Anderson's cluster bound for the five-state quantum Potts model on the infinite kagome lattice

Each site is bonded to its four nearest neighbours. Each site has one of five colours. A bond with equal colours has energy J, and each change of one site's colour has amplitude −h. Enclose the ground-state energy per site, e₀, for
  (a) J = −5; h = 1
  (b) J = −5; h = 3
  (c) J = −5; h = 5
  (d) J = −5; h = 6

Bounds are rounded outwards (lower ones down, upper ones up). Percentages come from the rounded numbers as printed.

(a) The lattice contains a triangle, with bonds 1–2, 1–3, 2–3. Let K be the same model on this cluster, with J = −10; h = 1. Its couplings total ΣJ = −30, Σh = 3, which is what H has for 3 sites, counting half of each bond at a site. The lattice's symmetries reach every site and every bond, so all copies of K add up to a multiple of H. Hence e₀ is at least K's lowest level divided by that number of sites.

No off-diagonal element is positive, so by Perron–Frobenius some ground state is nonnegative and has every symmetry. Up to the site permutations (1 2 3) and (1 2), and renaming the colours, the amplitudes (with their weights) are ψ₁ on AAA (5), ψ₂ on AAB (60), ψ₃ on ABC (60). The weight w counts the configurations that share an amplitude. K is symmetric for the squared norm Σ wψ², and ⟨K⟩ = Σ wψ(Kψ)/Σ wψ². On the amplitudes, K acts as
  (Kψ)₁ = −30ψ₁ − 12ψ₂
  (Kψ)₂ = −ψ₁ − 15ψ₂ − 6ψ₃
  (Kψ)₃ = −6ψ₂ − 6ψ₃
For any positive ψ, the lowest level is a weighted average of the entry-by-entry ratios Kψ/ψ, as the overlap of ψ with that nonnegative ground state shows. So the least ratio is a lower bound (Barta). ψ = (57, 4, 1) gives Kψ = (−1758, −123, −30), so e₀ ≥ (−586/19)/3 = −586/57 ≥ −10.2808.

For an upper bound, give every site the unnormalized amplitudes (9, 1, 1, 1, 1). Two colours agree with probability 1313/1445, and the operator that sums all changes of a site's colour has the mean 84/85. With 2 bonds per site, e₀ ≤ −10·(1313/1445) − 84/85 ≤ −10.0747.

Hence −10.2808 ≤ e₀ ≤ −10.0747, a gap of 2.6% of the trial energy's depth below the spectrum's mean (at −2).

(b) The lattice contains a triangle, with bonds 1–2, 1–3, 2–3. Let K be the same model on this cluster, with J = −10; h = 3. Its couplings total ΣJ = −30, Σh = 9, which is what H has for 3 sites.

Now
  (Kψ)₁ = −30ψ₁ − 36ψ₂
  (Kψ)₂ = −3ψ₁ − 25ψ₂ − 18ψ₃
  (Kψ)₃ = −18ψ₂ − 18ψ₃
ψ = (69, 28, 19) gives Kψ = (−3078, −1249, −846), so e₀ ≥ (−1026/23)/3 = −342/23 ≥ −14.8696.

For an upper bound, give every site the unnormalized amplitudes (1, 1, 1, 1, 1). Two colours agree with probability 1/5, and the operator that sums all changes of a site's colour has the mean 4. With 2 bonds per site, e₀ ≤ −10·(1/5) − 3·4 = −14.

Hence −14.8696 ≤ e₀ ≤ −14, a gap of 7.2% of the trial energy's depth below the spectrum's mean (at −2).

(c) The lattice contains a triangle, with bonds 1–2, 1–3, 2–3. Let K be the same model on this cluster, with J = −10; h = 5. Its couplings total ΣJ = −30, Σh = 15, which is what H has for 3 sites.

Now
  (Kψ)₁ = −30ψ₁ − 60ψ₂
  (Kψ)₂ = −5ψ₁ − 35ψ₂ − 30ψ₃
  (Kψ)₃ = −30ψ₂ − 30ψ₃
ψ = (58, 36, 29) gives Kψ = (−3900, −2420, −1950), so e₀ ≥ (−1950/29)/3 = −650/29 ≥ −22.4138.

For an upper bound, give every site the unnormalized amplitudes (1, 1, 1, 1, 1). Two colours agree with probability 1/5, and the operator that sums all changes of a site's colour has the mean 4. With 2 bonds per site, e₀ ≤ −10·(1/5) − 5·4 = −22.

Hence −22.4138 ≤ e₀ ≤ −22, a gap of 2.1% of the trial energy's depth below the spectrum's mean (at −2).

(d) The lattice contains a triangle, with bonds 1–2, 1–3, 2–3. Let K be the same model on this cluster, with J = −5; h = 3. Its couplings total ΣJ = −15, Σh = 9, which is what H has for 3/2 sites.

Now
  (Kψ)₁ = −15ψ₁ − 36ψ₂
  (Kψ)₂ = −3ψ₁ − 20ψ₂ − 18ψ₃
  (Kψ)₃ = −18ψ₂ − 18ψ₃
ψ = (72, 49, 41) gives Kψ = (−2844, −1934, −1620), so e₀ ≥ (−1620/41)/(3/2) = −1080/41 ≥ −26.3415.

For an upper bound, give every site the unnormalized amplitudes (1, 1, 1, 1, 1). Two colours agree with probability 1/5, and the operator that sums all changes of a site's colour has the mean 4. With 2 bonds per site, e₀ ≤ −10·(1/5) − 6·4 = −26.

Hence −26.3415 ≤ e₀ ≤ −26, a gap of 1.4% of the trial energy's depth below the spectrum's mean (at −2).